Ising model on the trillium lattice, with J₁, J₃, J₄, J₅ and h

The infinite trillium lattice has sites (2,1,−1), (0,0,0), (−1,2,1), (1,−1,2), repeated with periods (4,0,0), (0,4,0) and (0,0,4), with metric R² = x² + y² + z². Each site has a spin σ = ±1, and H = Σ J σᵢσⱼ − Σ h σᵢ, counting each pair once, with couplings labelled by symmetry class.

class | R² | example | pairs per site
1 | 6 | (2,1,−1) to (0,0,0) | 3
3 | 16 | (0,0,0) to (4,0,0) | 3
4 | 22 | (0,0,0) to (−3,3,2) | 3
5 | 30 | (0,0,0) to (−5,2,1) | 6

Bound the ground-state energy per site, E₀, for (J₁, J₃, J₄, J₅, h) = (3, −2, 2, −1, 7), (5, −1, 1, −1, 25) and (20, 3, −3, 7, 1).

With spatial averages M = ⟨σ⟩ and C = ⟨σᵢσⱼ⟩, the energy per site is E = 3J₁C₁ + 3J₃C₃ + 3J₄C₄ + 6J₅C₅ − hM. An inequality that holds in every state of a small cluster can be averaged over all the cluster's symmetry images. That makes it a linear constraint on these moments in any configuration, periodic or not. Below, a, b, c, … are the values on a cluster's sites, in order, and brackets give the classes of their pairs. Each step adds a constraint that the last optimum violates, and minimizes E again. The steps were picked from a wider search, with the final certificate known.

For (3, −2, 2, −1, 7), E = −7M + 9C₁ − 6C₃ + 6C₄ − 6C₅. Term by term, E ≥ −34 at the moments (M, C₁, C₃, C₄, C₅) = (1, −1, 1, −1, 1).
On the pair a (0,0,0), b (−3,3,2) [in class 4], L₁ = ⟨(1−a)(1−b)⟩ = 1 − 2M + C₄ ≥ 0. It was −2 at the last optimum; now linear programming gives E ≥ −27 at (0, −1, 1, −1, 1).
On the triangle a (0,0,0), b (4,0,0), c (−1,−2,1) [ac in class 1; ab in 3; bc in 5], ⟨(a−b+c)²⟩ = 3 + 2C₁ − 2C₃ − 2C₅ ≥ 1, as the sum is odd, so L₂ = 1 + C₁ − C₃ − C₅ ≥ 0. It was −2; now E ≥ −15 at (0, −1, 1, −1, −1).
On (2,1,−1), (0,0,0), (−1,−2,1) [ab, bc in 1; ac in 4], (a+b+c)² ≥ 1 gives L₃ = 1 + 2C₁ + C₄ ≥ 0. It was −2; now E ≥ −12 at (0, 0, 1, −1, 0).
On the tetrahedron a (0,0,0), b (4,0,0), c (1,3,2), d (−2,1,−1) [da in 1; ab in 3; bc, cd in 4], one of a = b, b ≠ c, c ≠ d, d ≠ a must fail. Their failure rates obey (1 − C₃)/2 + 2(1 + C₄)/2 + (1 + C₁)/2 ≥ 1, or L₄ = 2 + C₁ − C₃ + 2C₄ ≥ 0. It was −1, but (0, 0, 0, −1, 1) still reaches −12.
On (4,0,0), (−1,−2,1), (1,3,2) [ac in 4; ab, bc in 5], (a−b+c)² ≥ 1 gives L₅ = 1 + C₄ − 2C₅ ≥ 0. It was −2; now E ≥ −58/5 at (1/5, −1/5, 3/5, −3/5, 1/5).
On a (1,−1,−2), b (2,1,−1), c (0,0,0), d (4,0,0), e (−1,2,1) [ab, ac, bc, bd, ce in 1; ad, be in a further class 2, with R² = 14; cd in 3; ae in 4; de in 5], ⟨(2a+b+2c−d+2e−1)²⟩ = 15 − 12M + 22C₁ − 4C₃ + 8C₄ − 4C₅ ≥ 1, so L₆ = 7 − 6M + 11C₁ − 2C₃ + 4C₄ − 2C₅ ≥ 0. It was −2/5; now E ≥ −172/15 at (1/5, −7/45, 29/45, −3/5, 1/5).
On (1,3,−2), (0,0,0), (4,0,0) [ab in 2; bc in 3; ac in 4], (a−b+c)² ≥ 1 gives 1 − C₃ + C₄ − C₂ ≥ 0. On the tetrahedron a (−2,1,−1), b (0,0,0), c (−1,2,1), d (1,−1,2) [ab, ac, bc, bd in 1; cd in 2; ad in 4], ⟨(a+b+c+d−1)²⟩ = 5 − 8M + 8C₁ + 2C₄ + 2C₂ ≥ 1, so 2 − 4M + 4C₁ + C₄ + C₂ ≥ 0. Adding these two cancels C₂ and leaves L₇ = 3 − 4M + 4C₁ − C₃ + 2C₄ ≥ 0. It was −4/15; now E ≥ −56/5 at (1/5, −1/15, 11/15, −3/5, 1/5).
The certificate is E + 56/5 = (3/2)L₁ + (21/5)L₂ + (4/5)L₄ + (9/10)L₅ + L₇, in which no term is negative. From above, a search of periodic cells suggests σ = −1 only where z ≡ 0, 1 mod 5 (20-site cell). Per cell 32 of 60, 8 of 60, 48 of 60 and 48 of 120 pairs are antiparallel, which matches the optimum, so E₀ = −56/5.
Relative to the ordering energy (a uniformly random configuration’s energy minus this one’s), 56/5, the gap went 204%, 141%, 34%, 7.1%, 7.1%, 3.6%, 2.4%, 0, and dropping one constraint reopens it to 5.4% (L₁), 20% (L₂), 7.1% (L₄), 7.1% (L₅) or 2.4% (L₇). For general couplings the multipliers are (h − 4J₁ − 4J₃)/2 on L₁, (h − 4J₁ − 16J₃ − 6J₄ − 6J₅)/5 on L₂, (6J₄ + 6J₅ − J₁ − 4J₃ − h)/5 on L₄, (4J₁ + 16J₃ + 6J₄ − 24J₅ − h)/10 on L₅ and J₁ + J₃ on L₇. Varying h alone, the proof holds for 4 ≤ h ≤ 11.

For (5, −1, 1, −1, 25), E = −25M + 15C₁ − 3C₃ + 3C₄ − 6C₅. With L₁ to L₇, E ≥ −32 at (1, −1/3, −1/3, 1, 1).
On (2,1,−1), (0,0,0) [in class 1], L₈ = ⟨(1−a)(1−b)⟩ = 1 − 2M + C₁ ≥ 0. It was −4/3; now E ≥ −120/7 at (3/7, −1/7, 3/7, −1/7, 3/7).
On a (2,1,−1), b (0,0,0), c (4,0,0), d (−1,−2,1), e (1,−1,2) [ab, ac, bd, be, de in 1; ae, ce in 2; bc in 3; ad in 4; cd in 5], ⟨(a+2b−c+2d+e−2)²⟩ = 15 − 20M + 18C₁ − 4C₃ + 4C₄ − 4C₅ ≥ 1, so L₉ = 7 − 10M + 9C₁ − 2C₃ + 2C₄ − 2C₅ ≥ 0. It was −4/7; now E ≥ −17 at (1/2, 0, 1/2, 0, 1/2).
On a (2,1,−1), b (4,−4,0), c (0,0,0), d (−1,−2,1) [ac, cd in 1; ad in 4; ab, bd in 5; bc in a further class 6, with R² = 32], ⟨(a−b+c+d−1)²⟩ = 5 − 4M + 4C₁ + 2C₄ − 4C₅ − 2C₆ ≥ 1, so 2 − 2M + 2C₁ + C₄ − 2C₅ − C₆ ≥ 0. On the tetrahedron a (0,0,0), b (4,0,0), c (0,4,0), d (0,0,4) [ab, ac, ad in 3; bc, bd, cd in 6], ⟨(b+c+d−a−1)²⟩ = 5 − 4M − 6C₃ + 6C₆ ≥ 1, so 2 − 2M − 3C₃ + 3C₆ ≥ 0. Adding these two with weights 3 and 1 cancels C₆ and leaves L₁₀ = 8 − 8M + 6C₁ − 3C₃ + 3C₄ − 6C₅ ≥ 0. It was −1/2; now E ≥ −83/5 at (2/5, −1/5, 1/5, 1/5, 3/5).
On a (1,−1,−2), b (2,1,−1), c (0,0,0), d (4,0,0), e (0,4,0), f (3,2,1), g (1,3,2), k (2,1,3), add these lines, whose means follow the arrows:
  −2(a + c + e + k) − 3(d + f) − 4(b + g) → −22M
  4ac + 3ab + 2(bc + eg + gk) + bd + bf + df + fg + fk → 18C₁
  −bk − 2ce → −3C₃
  2ek + dg → 3C₄
  −3(ae + ak) → −6C₅
  bg + dk + ef − be − 2ck → 0, in class 2
  de − ag → 0, in class 6
Over 2⁸ states the least sum is −14, so L₁₁ = 14 − 22M + 18C₁ − 3C₃ + 3C₄ − 6C₅ ≥ 0. It was −2; now E ≥ −82/5 at (3/5, 1/5, 11/15, 1/5, 7/15).
The certificate is E + 82/5 = (39/5)L₈ + (9/10)L₁₀ + (1/10)L₁₁. Take σ = −1 only where z ≡ 0 mod 5 (20-site cell). Per cell 24 of 60, 8 of 60, 24 of 60 and 32 of 120 pairs are antiparallel, which matches the optimum, so E₀ = −82/5.
Relative to the ordering energy, 82/5, the gap went 95%, 4.5%, 3.7%, 1.2%, 0, and dropping one constraint reopens it to 16% (L₈), 2.0% (L₁₀) or 1.2% (L₁₁). The simpler choice of σ = +1 everywhere has moments (1, 1, 1, 1, 1), so the certificate's nonzero term is L₁₁ = 4, and it lies (1/10)·4 = 2/5 above the lower bound.

For (20, 3, −3, 7, 1), E = −M + 60C₁ + 9C₃ − 9C₄ + 42C₅. With L₁ to L₁₁, E ≥ −120 at (0, −1, −1, 1, −1).
On (−2,1,−1), (0,0,0), (−1,2,1) [all pairs in class 1], (a+b+c)² ≥ 1 gives L₁₂ = 1 + 3C₁ ≥ 0. It was −2; now E ≥ −241/3 at (1/3, −1/3, −1, 1, −1).
On (0,0,0), (4,0,0) [in class 3], L₁₃ = ⟨(1−a)(1−b)⟩ = 1 − 2M + C₃ ≥ 0. It was −2/3; now E ≥ −80 at (0, −1/3, −1, 1, −1).
On a (0,0,4), b (−2,1,−1), c (−1,6,1), d (4,4,0), e (5,−1,2) [ab, bc, cd, de, ea in class 5], one of a ≠ b, b ≠ c, c ≠ d, d ≠ e, e ≠ a must fail. Their failure rates obey 5(1 + C₅)/2 ≥ 1, or L₁₄ = 3 + 5C₅ ≥ 0. It was −2; now E ≥ −316/5 at (0, −1/3, −1, 1, −3/5).
On a (1,−1,−2), b (−2,1,−1), c (2,1,−1), d (0,0,0), e (4,0,0), f (−1,2,1), g (3,2,1), add:
  bd + bf + cd + ce + cg + df + eg → 7C₁
  fg → C₃
  −(af + ag) → −2C₄
  bg + ef → 2C₅
  cf + dg − (ab + ae) → 0, in class 2
Over 2⁷ states the least sum is −4, so L₁₅ = 4 + 7C₁ + C₃ − 2C₄ + 2C₅ ≥ 0. It was −38/15; now E ≥ −259/5 at (0, −1/3, −1, −4/15, −3/5).
On a (1,−1,−2), b (2,1,−1), c (0,0,0), d (4,0,0), e (−1,−2,1), f (−1,2,1), g (3,2,1), k (1,3,2), l (2,1,3), add:
  4(ac + bc + bd + bg + ce + cf + dg + fk + gk + gl + kl) → 44C₁
  7ef + 4(cd + fg) → 15C₃
  4dk − 3el − 7af → −6C₄
  11df + 7(al + de) + 4ek → 29C₅
  4(bf + cg + ck + cl) − 3(ae + dl + fl) − 7ad → 0, in class 2
Over 2⁹ states the least sum is −30, so L₁₆ = 30 + 44C₁ + 15C₃ − 6C₄ + 29C₅ ≥ 0. It was −232/15; now E ≥ −139/3 at (1/3, −1/3, 13/45, 17/45, −3/5).
On (0,−4,0), (4,0,0), (−1,2,1) [bc in 5; ab in a further class 6′, with R² = 32; ac in a further class 7′, with R² = 38], (b+c−a)² ≥ 1 gives 1 + C₅ − C₆′ − C₇′ ≥ 0. On the tetrahedron a (1,−1,−2), b (−4,0,0), c (0,4,0), d (1,−1,2) [ad in 3; ab, ac, bd, cd in 5; bc in 6′], ⟨(a+b+c+d−1)²⟩ = 5 − 8M + 2C₃ + 8C₅ + 2C₆′ ≥ 1, so 2 − 4M + C₃ + 4C₅ + C₆′ ≥ 0. On the tetrahedron a (0,0,0), b (4,0,0), c (−1,−2,1), d (5,−1,2) [ac, bd in 1; ab in 3; ad, bc in 5; cd in 7′], ⟨(a+b+c+d−1)²⟩ = 5 − 8M + 4C₁ + 2C₃ + 4C₅ + 2C₇′ ≥ 1, so 2 − 4M + 2C₁ + C₃ + 2C₅ + C₇′ ≥ 0. Adding these three cancels C₆′ and C₇′ and leaves L₁₇ = 5 − 8M + 2C₁ + 2C₃ + 7C₅ ≥ 0. It was −88/45; now E ≥ −2074/45 at (4/45, −1/3, 13/45, 17/45, −3/5).
The certificate is E + 2074/45 = (965/144)L₁₂ + (1151/240)L₁₄ + (55/16)L₁₅ + (17/48)L₁₆ + (1/8)L₁₇. Take σ = −1 only where y − z ≡ 0, 1, 5, 9, 10, 14, 16, 18, 20 mod 24 (24-site cell). Per cell 48 of 72, 16 of 72, 24 of 72 and 112 of 144 pairs are antiparallel, and the moments are (0, −1/3, 5/9, 1/3, −5/9), so −2074/45 ≤ E₀ ≤ −124/3. The gap, (1151/240)·(2/9) + (55/16)·(4/9) + (17/48)·(50/9) + (1/8)·(14/9) = 214/45, comes from L₁₄ = 2/9, L₁₅ = 4/9, L₁₆ = 50/9 and L₁₇ = 14/9. The search did not close it.
Relative to the ordering energy, 124/3, the gap went 190%, 94%, 94%, 53%, 25%, 12%, 12%, and dropping one constraint widens it to 19% (L₁₂), 33% (L₁₄), 20% (L₁₅) or 25% (L₁₆). Dropping another loses only 0.59% (L₁₇) of that energy. The simpler choice of σ = −1 only where z ≡ 0, 1, 3, 4, 7 mod 10 (20-site cell) has moments (0, −1/3, 11/15, 1/5, −3/5), so the certificate's nonzero terms are L₁₅ = 4/5, L₁₆ = 116/15 and L₁₇ = 8/5, and it lies (55/16)·(4/5) + (17/48)·(116/15) + (1/8)·(8/5) = 256/45 above the lower bound.

The searches whose results were kept took 2 s.